⁸Li in the p3/2–p1/2 shell model with a contact force, spin 1

⁸Li is modelled as one proton and three neutrons outside an inert ⁴He core, in the finite basis of the orbits 0p3/2 and 0p1/2 at ε = 0 and 3 MeV. They interact only through the contact force −C b³ δ(r₁ − r₂), for oscillator orbitals of length b, with C = 120 MeV for pairs of isospin 0 and 80 MeV for isospin 1. Bound E, the lowest of the 9 levels with spin I = 1.

Bounds are rounded outwards (lower ones down, upper ones up). Gaps come from the printed numbers.

Diagonal elements of the interaction V, in MeV:
p3/2–p3/2, J = 0…3: −4.23, −3.81, −0.85, −3.81
p3/2–p1/2, J = 1, 2: −6.35, −3.81 (T = 0) and 0, −1.69 (T = 1)
p1/2–p1/2, J = 0, 1: −2.12, −3.17
Between J = 0 pairs in p3/2, p1/2, V ≈ [−4.23, −2.99; −2.99, −2.12].

Average over all determinants of protons (p3/2)¹, neutrons (p3/2)³. Pair counts times means of the unrounded V, isospin 0 then 1, are 1.875·(−3.810) + 4.125·(−1.411) for p3/2–p3/2. With Σε = 0, this centroid, taken without regard to spin, is −12.96.

H is the sum over 6 pairs of V + (ε₁ + ε₂)/3, whose lowest eigenvalues, with their (J, T), are at least −8.889 (1, 0), −5.808 (0, 1), −3.810 (3, 0) and −2.810 (2, 0). So E ≥ 6·(−8.889) ≥ −53.34. By Yang's bound one pair state holds at most 4·10/(2·12) = 5/3 pairs, so filling the multiplets gives E ≥ 5·(−8.889) + 1·(−5.808) ≥ −50.26.

Minimizing ⟨H⟩ over two-body density matrices that obey necessary conditions gives a lower bound. Coupled to good angular momentum, the matrix has 15 entries, with ⟨I²⟩ = 2 (which fixes the spin only on average) and ⟨T²⟩ ≥ 2. D, Q and G require ⟨O†O⟩ ≥ 0 for O = aa, a†a† and a†a, and T1 and T2 require ⟨O†O + OO†⟩ ≥ 0 for a†a†a† and a†a†a, in blocks labelled by the rank and isospin of O. Where a row's optimum clearly violates a block not yet imposed, one is named. The last row gives up isospin averaging, to fix exactly Z = 1 valence proton.
conditions | blocks, largest size | E ≥ | gap | violated eigenvalue | time
D | 6, 3 | −28.70 | 210% | G(1, 0): −0.43 | 20 ms
DQ | 12, 3 | −28.70 | 210% | G(1, 0): −0.43 | 20 ms
DG | 14, 4 | −24.52 | 128% | T2(3/2, 1/2): −0.15 | 30 ms
DQG | 20, 4 | −24.52 | 128% | T2(3/2, 1/2): −0.15 | 30 ms
+T1 | 27, 5 | −24.52 | 128% | T2(3/2, 1/2): −0.15 | 40 ms
+T2 | 36, 17 | −23.81 | 114% | – | 80 ms
+sharp Z | 40, 33 | −19.39 | 27% | – | 0.2 s
From above, diagonalization (24 states, 20 ms) gives −18.04. So −19.39 ≤ E ≤ −18.04 MeV, with the lower bound from the +sharp Z row, whose own certificate isn't printed. Gaps to that upper bound are shares of 5.08 MeV, the trial state's gain below the centroid.

In the trial state, the DQG certificate's squares make up its gap of 6.48 MeV (D 63%, G 37%). Of its 8 G blocks, these matter most. Listed, from unrounded values, are the lowest eigenvalue at the DQ optimum, the MeV lost if the block is dropped, its squares' value in the trial state, and the main transitions in its leading square.
block | eigenvalue | loss | value | transitions
(1, 0) | −0.43 | 3.6 | 2.01 | 70% p1/2→p3/2, 14% p3/2→p1/2, 11% p1/2→p1/2
(2, 0) | −0.32 | 0.094 | 0.36 | 77% p3/2→p3/2, 16% p1/2→p3/2, 7% p3/2→p1/2

The orbits' occupations (uncertified), and the number of pairs in the fullest J = 0 isotriplet:
optimum | p3/2 | p1/2 | pairs
DQ | 3.01 | 0.99 | 3.66
DQG | 3.02 | 0.98 | 0.54
+T1 | 3.02 | 0.98 | 0.54
+T2 | 3.12 | 0.88 | 0.98
diagonalization | 3.30 | 0.70 | 0.52

The lowest level of each of these spins, with the same H, has these two lower bounds and upper bound:
I | DQG | +T2, proton number fixed exactly | E ≤
0 | −25.71 | −18.55 | −15.43
1 | −24.52 | −19.39 | −18.04
2 | −21.79 | −18.45 | −18.13
3 | −17.54 | −15.07 | −14.83
4 | −11.73 | −9.70 | −9.69
These figures can't order I = 0 or 1 against I = 2. Above the I = 2 level, I = 3 lies at 3.06 to 3.62 and I = 4 lies at 8.43 to 8.76 MeV.